7 to 79 nucleons held together by a nuclear force without exchange

N identical fermions move in the three-dimensional continuum at zero total momentum, with H = Σpᵢ²/2m + Σv(rᵢⱼ) over all pairs and v(r) = −51.5 exp(−(r/1.6)²). Units are MeV and fm, with ħ²/m = 41.47. They have four spin–isospin states. Bound the bottom E of the spectrum when these hold 2 + 2 + 2 + 1, 8 + 8 + 8 + 8 or 20 + 20 + 20 + 19 particles.

Bounds are rounded outwards (lower ones down, upper ones up), with each boson energy in the summary rounded up. Gaps come from the printed numbers.

Pairs. At zero total momentum H is the sum over pairs of ap² + v with a = 82.94/N (Hall–Post), so an even pair is above that operator's lowest even level, and an odd pair above its lowest odd one (0 if there is none). Even pairs outnumber odd ones by at most Σ(column − row) over the Young diagram whose columns are the spin populations.
Stars. H is also half the sum, over each choice of a central particle, of the others moving independently around it in ap² + v with a = 41.47/(N − 1) (Lévy-Leblond). They must fill its levels by Pauli's rule. Let Fₙ be the sum of the lowest n states; labels such as 1p count the levels within a partial wave. A spin state with n particles then contributes [(N − n)Fₙ + nFₙ₋₁]/2.
Upper bounds come from determinants of oscillator orbitals, the lowest being exp(−r²/2s), filled in the order x, y, z, xx, xy, xz, yy, …. With Q quanta, their internal kinetic energy is 41.47(Q + (3/2)(N − 1))/2s, and their potential energy is a sum of Talmi integrals Iₖ, the means of v in the densities r²ᵏ exp(−r²/2s). As v is concave in r², any tangent α + λr² lies above it, and that solvable problem bounds E from the same side (envelope theory).

N = 2 + 2 + 2 + 1. At a ≈ 11.85 the even and odd levels are at least −14.54 and 0. The diagram gives 6, so on average at least 7.5 of the 21 pairs are odd, and E ≥ 13.5 × (−14.54) + 7.5 × 0 ≥ −196.3. At a ≈ 6.912 the lowest states are at or above −21.48 (1s) and −5.91 (1p ×3), so E ≥ 7.5 F₂ + 6 F₁ = 7.5 × (−27.39) + 6 × (−21.48) ≥ −334.4. The determinant has Q = 3 and ⟨H⟩ = 248.82/s + (51/4)I₀ + 6I₁ + (9/4)I₂. At s = 0.836, I₀, I₁, … ≈ −24.230, −14.657, −8.8662, so ⟨H⟩ ≈ 297.63 − 416.82 and E ≤ −119.1. The tangent at r = 1.58 has α ≈ −38.36 and λ ≈ 7.587, so E ≤ 21α + 12√(580.58λ) ≤ −9.1.

N = 8 + 8 + 8 + 8. At a ≈ 2.592 the even and odd levels are at least −31.80 and −20.12. The diagram gives −64, so at least 280 of the 496 pairs are odd, and E ≥ 216 × (−31.80) + 280 × (−20.12) ≥ −12503. At a ≈ 1.338 the lowest states are at or above −36.94 (1s), −27.95 (1p ×3), −20.41 (2s) and −19.59 (1d ×5), so E ≥ 48 F₈ + 16 F₇ = 48 × (−199.97) + 16 × (−180.38) ≥ −12485. The determinant has Q = 44 and ⟨H⟩ = (750607/400)/s + (1035/8)I₀ + 201I₁ + (169/4)I₂ + 75I₃ + (387/8)I₄. At s = 0.272, I₀, I₁, … ≈ −38.573, −31.813, −26.237, −21.639, −17.847, so ⟨H⟩ ≈ 6899.0 − 14979.6 and E ≤ −8080. The tangent at r = 1.17 has α ≈ −46.303 and λ ≈ 11.785, so E ≤ 496α + 90.5√(2654.08λ) ≤ −6960.

N = 20 + 20 + 20 + 19. At a ≈ 1.050 the even and odd levels are at least −38.50 and −30.39. The diagram gives −624, so on average at least 1852.5 of the 3081 pairs are odd, and E ≥ 1228.5 × (−38.50) + 1852.5 × (−30.39) ≥ −103595. At a ≈ 0.5317 the lowest states are at or above −42.09 (1s), −36.09 (1p ×3), −30.63 (2s), −30.31 (1d ×5), −25.32 (2p ×3) and −24.78 (1f ×7), so E ≥ 88.5 F₂₀ + 60 F₁₉ + 9.5 F₁₈ = 88.5 × (−581.96) + 60 × (−557.18) + 9.5 × (−532.40) ≥ −89993. The determinant has Q = 177 and ⟨H⟩ = 6096.09/s + ⟨V⟩. At s = 0.157, ⟨H⟩ ≈ 38829 − 104924 and E ≤ −66095. The tangent at r = 1.03 has α ≈ −48.129 and λ ≈ 13.292, so E ≤ 3081α + 294√(6552.26λ) ≤ −61521.

Summary. The first bound puts every pair in the even level. The gap is between the best lower bound and the upper one, relative to the size of the lower bound.
N | no Pauli rule | parity | stars | upper bound | gap
2 + 2 + 2 + 1 | −305.4 | −196.3 | −334.4 | −119.1 | 39% (parity)
8 + 8 + 8 + 8 | −15773 | −12503 | −12485 | −8080 | 35% (stars)
20 + 20 + 20 + 19 | −118619 | −103595 | −89993 | −66095 | 27% (stars)
Subtracting the energy of a Gaussian state of as many bosons proves that antisymmetry costs at least −196.3 + 297.1 = 100.8 for N = 7, −12485 + 15753 = 3268 for N = 32 and −89993 + 118581 = 28588 for N = 79.